Relaxation rate of a birth–death process with cooperatively repressed production

A count n = 0, 1, 2, … rises by one at rate b(n) = 50/(n² + 9) (cooperatively repressed production) and falls by one at rate d(n) = 0.25n + 3n²/(n² + 36) (decay + sigmoidal predation). Bound the generator's gap Δ, with no cut-off on n.

Bounds are rounded outwards (lower ones down, upper ones up), and the constant B in Hardy's inequality is rounded up. Percentages come from the printed bounds.

For any observable f, the differences f(n+1) − f(n) decay under a tridiagonal matrix whose row n is −d(n), a(n) = b(n) + d(n+1), −b(n+1). Constants drop out, so its lowest level is Δ. A positive trial vector with successive ratios v(n) gives Chen's Barta-type bound Δ ≥ inf κ(n), κ = a(n) − d(n)/v(n−1) − b(n+1)v(n).
With v = 1, κ = (n⁸ + 4n⁷ + 96n⁶ + 1538n⁵ + 6149n⁴ + 52406n³ + 100334n² + 663192n + 425160)/[4(n² + 9)(n² + 2n + 37)(n² + 2n + 10)(n² + 36)], and runs 0.887, 1.62, 1.62, 1.35, 1.09, 0.880, …. Its infimum is the limit n → ∞, so Δ ≥ 1/4.
With v = 21/20, κ runs 0.637, 1.45, 1.52, 1.32, 1.10, 0.942, 0.828, 0.749, 0.695, 0.659, 0.635, 0.620, 0.612, 0.609, …. Its least value is further out, at n = 14, so Δ ≥ 0.608.

From π(n+1)/π(n) = b(n)/d(n+1), the equilibrium π runs 0.00069, 0.012, 0.073, 0.207, 0.300, 0.242, 0.118, 0.038, 0.0083, …, with median 4. Hardy's inequality gives Δ ≥ 1/(4B), where B is the largest product of a tail's probability and the resistance Σ1/(πb) between it and the median. From the unrounded π, the largest on each side are 0.2926 × 1.736 for n ≤ 3 and 0.1661 × 4.482 for n ≥ 6. So Δ ≥ 1/(4 × 0.745) ≥ 0.335.

To force κ ≥ x, take p(n) = b(n+1)v(n) from the pivots p(n) = a(n) − x − b(n)d(n)/p(n−1). Long values of b, d and a are shown to five digits, but used unrounded:
n | b | d | a | p at x = 1.1, rounded down | at 1.11, up
0 | 50/9 | 0 | 5.8866 | 4.786 | 4.777
1 | 5 | 49/148 | 5.8 | 4.354 | 4.344
2 | 50/13 | 0.8 | 1351/260 | 3.389 | 3.378
3 | 25/9 | 1.35 | 550/117 | 2.494 | 2.481
4 | 2 | 25/13 | 1093/244 | 1.837 | 1.82
5 | 25/17 | 605/244 | 76/17 | 1.385 | 1.358
6 | 10/9 | 3 | 4.5905 | 1.083 | 1.026
7 | 25/29 | 1183/340 | 3467/725 | – | 0.7486
8 | 50/73 | 3.92 | 5.0119 | – | 0.3153
9 | 5/9 | 225/52 | 805/153 | – | −3.472
As p(6) ≥ (5/4)b(7), continue with v = 5/4. Then κ(7 + j) − 1.1 ≥ (j⁹ + 62j⁸ + 1784j⁷ + 30276j⁶ + 329937j⁵ + 2369158j⁴ + 11074886j³ + 31745264j² + 49106152j + 30500800)/[20(j² + 14j + 58)(j² + 16j + 100)(j² + 14j + 85)(j² + 16j + 73)] ≥ 0, so Δ ≥ 1.1. The pivot −3.472 shows that a finite block has a level at or below 1.11, so Δ ≤ 1.11.

The same two tests, with x optimized:
pivots kept | tail v | Δ ≥ | Δ ≤ | width over the best upper bound | seconds
2 | 7/6 | 0.975 | 4.56 | 324% | 0.4
4 | 5/4 | 1.0960 | 2.46 | 123% | 0.4
6 | 5/4 | 1.0991 | 1.42 | 29% | 0.5
7 | 5/4 | 1.1013 | 1.22 | 11% | 0.4
9 | 6/5 | 1.10520 | 1.1125 | 0.66% | 0.3
11 | 6/5 | 1.10525 | 1.10540 | 0.014% | 0.4
13 | 7/6 | 1.10525 | 1.10526 | <0.001% | 0.4

So 1.10525 ≤ Δ ≤ 1.10526, a width of under 0.001% of the upper bound. Hardy reaches 30% of that bound, and v = 21/20 reaches 55%. The test function n has ⟨b⟩/Var n ≈ 2.04/1.78, about 1.04 times that bound (uncertified).